A four-state model of the electric field gradient at N6 in fumaronitrile, bounded by hand

Fumaronitrile, C₄H₂N₂, is the planar all-trans zigzag CH(CN)–CH(CN), numbered 1 to 2 in that order, with C3–N4 on C1 and C5–N6 on C2. Its chain bonds lie in the yz plane at ±30° to +y, with the even atoms towards +z, and all its angles are 120° (180° at a triple bond), with the zigzag continued by the CN on C1 and the CN on C2. Its bonds, and their symmetric copies, are C1–C2 = 1.35, C1–C3 = 1.43, C3–N4 = 1.16 and C–H = 1.09 Å. Take the Coulomb Hamiltonian Ĥ of 6 π electrons (34 more are frozen) in 6 orbitals: π₁² π₂² π₃² of Hartree–Fock (RHF) in cc-pVDZ, and the 3 virtual π combinations closest to the STO-3G space. A is the electric field gradient at N6, Σq(3x² − r²)/r⁵ over all other charges q, about that nucleus, averaged over its C₂h images (in a.u.).

Keep only the RHF determinant Φ and the normalized parts π₃² → π₄² of ĤΦ, π₂ → π₄ of AΦ and π₁ π₃ → π₄ π₆ of ĤΦ. In that order, rounding defines a finite model. With rows separated by semicolons, the energy above Φ's, in 0.01 Eh, is
H = [0, 7, 0, 10; 7, 57, 6, −15; 0, 6, 45, 0; 10, −15, 0, 116],
and A = 0.4731 + 0.01B, with
B = [0, 0, 65, 0; 0, −19, 0, 0; 65, 0, 3, 0; 0, 0, 0, −33].
Enclose ⟨B⟩ in the lowest eigenvector ψ of H, whose eigenvalue is E₀. Bounds are rounded outwards.

The bounds on s² and 2sΔ, and the second proof's energy U, are rounded up before they are used. Widths and the percentage come from the printed numbers.

Without its first row and column, H has Gershgorin discs that start at 57 − 6 − 15 = 36, 45 − 6 = 39 and 116 − 15 = 101. By interlacing, its second eigenvalue is at least β = 36. The discs of B give −65 ≤ B ≤ 68. A trial vector with mean energy U and variance σ² is within an angle of ψ whose sine s obeys s² ≤ σ²/(σ² + (β − U)²). If B has mean b and variance Δ² in it, splitting ψ along and across it gives b − 2sΔ − s²(b + 65) ≤ ⟨B⟩ ≤ b + 2sΔ + s²(68 − b).

Φ itself has U = b = 0, σ² = 7² + 10² = 149 and Δ² = 65² = 4225. So s² ≤ 149/(149 + 36²) ≈ 0.104, 2sΔ ≤ 42.0, and ⟨B⟩ lies in [−49, 50].

First-order perturbation theory gives (1, −7/57, 0/45, −10/116), and 20 times that rounds to v = (20, −2, 0, −2). Then v·v = 408, Hv = (−34, 56, −12, −2) and Bv = (0, 38, 1300, 66), so U = −788/408 ≈ −1.93137, σ² = 4440/408 − U² ≈ 7.1522, b = −208/408 ≈ −0.510 and Δ² = 1695800/408 − b² ≈ 4156. So s² ≤ 7.1522/(7.1522 + 37.931²) ≈ 0.00495, 2sΔ ≤ 9.08, and ⟨B⟩ lies in [−10, 9].

Correcting each entry but the first by its residual over H_ii − U gives (20, −2 − 52.1/58.9, 12/46.9, −2 + 5.9/117.9), and 5 times that rounds to v = (100, −14, 1, −10). Then v·v = 10297, Hv = (−198, 58, −39, 50) and Bv = (65, 266, 6503, 330), so U = −21151/10297 ≈ −2.054093, σ² = 46589/10297 − U² ≈ 0.30522, b = 5979/10297 ≈ 0.581 and Δ² = 42472890/10297 − b² ≈ 4124. So s² ≤ 0.30522/(0.30522 + 38.054²) ≈ 0.000211, 2sΔ ≤ 1.87, and ⟨B⟩ lies in [−1.4, 2.5].

A second proof needs no gap. If H + λB − L is positive, its mean in ψ gives λ⟨B⟩ ≥ L − E₀ ≥ L − U, with U = −2.054 from the last v. Each L is just under the lowest eigenvalue of H + λB, found numerically, at the best of 12 round λ of each sign. For λ = 0.01 and L = −2.0527 that matrix is [2.0527, 7, 0.65, 10; 7, 58.8627, 6, −15; 0.65, 6, 47.0827, 0; 10, −15, 0, 117.7227]. Eliminating from the last row up, exactly but shown rounded, leaves [1.20325, 8.27418, 0.65; 8.27418, 56.95143, 6; 0.65, 6, 47.0827], then [1.19427, 8.19135; 8.19135, 56.18682], and finally 1.19427 − 8.19135²/56.18682 ≈ 7×10⁻⁵. All pivots are positive, so ⟨B⟩ ≥ (−2.0527 + 2.054)/0.01 = 0.13.

For λ = −0.01 and L = −2.0851 that matrix is [2.0851, 7, −0.65, 10; 7, 59.2751, 6, −15; −0.65, 6, 47.0551, 0; 10, −15, 0, 118.4151]. Eliminating from the last row up, exactly but shown rounded, leaves [1.24061, 8.26673, −0.65; 8.26673, 57.375, 6; −0.65, 6, 47.0551], then [1.23163, 8.34961; 8.34961, 56.60994], and finally 1.23163 − 8.34961²/56.60994 ≈ 0.0001. All pivots are positive, so ⟨B⟩ ≤ (−2.0851 + 2.054)/(−0.01) = 3.11.

The second proof's interval is 1.3 times narrower than the first proof's best. Together they put ⟨B⟩ in [0.13, 2.5], and this model's ⟨A⟩ in [0.4744, 0.4981] a.u. Diagonalization (uncertified) gives E₀ = −2.0601, a second eigenvalue of 42.3 against β = 36, and ⟨B⟩ = 1.618, of whose size the width is 146%. With all ¹Ag states of these orbitals, ⟨A⟩ would be 0.452; the bounds cover neither the truncation nor the rounding.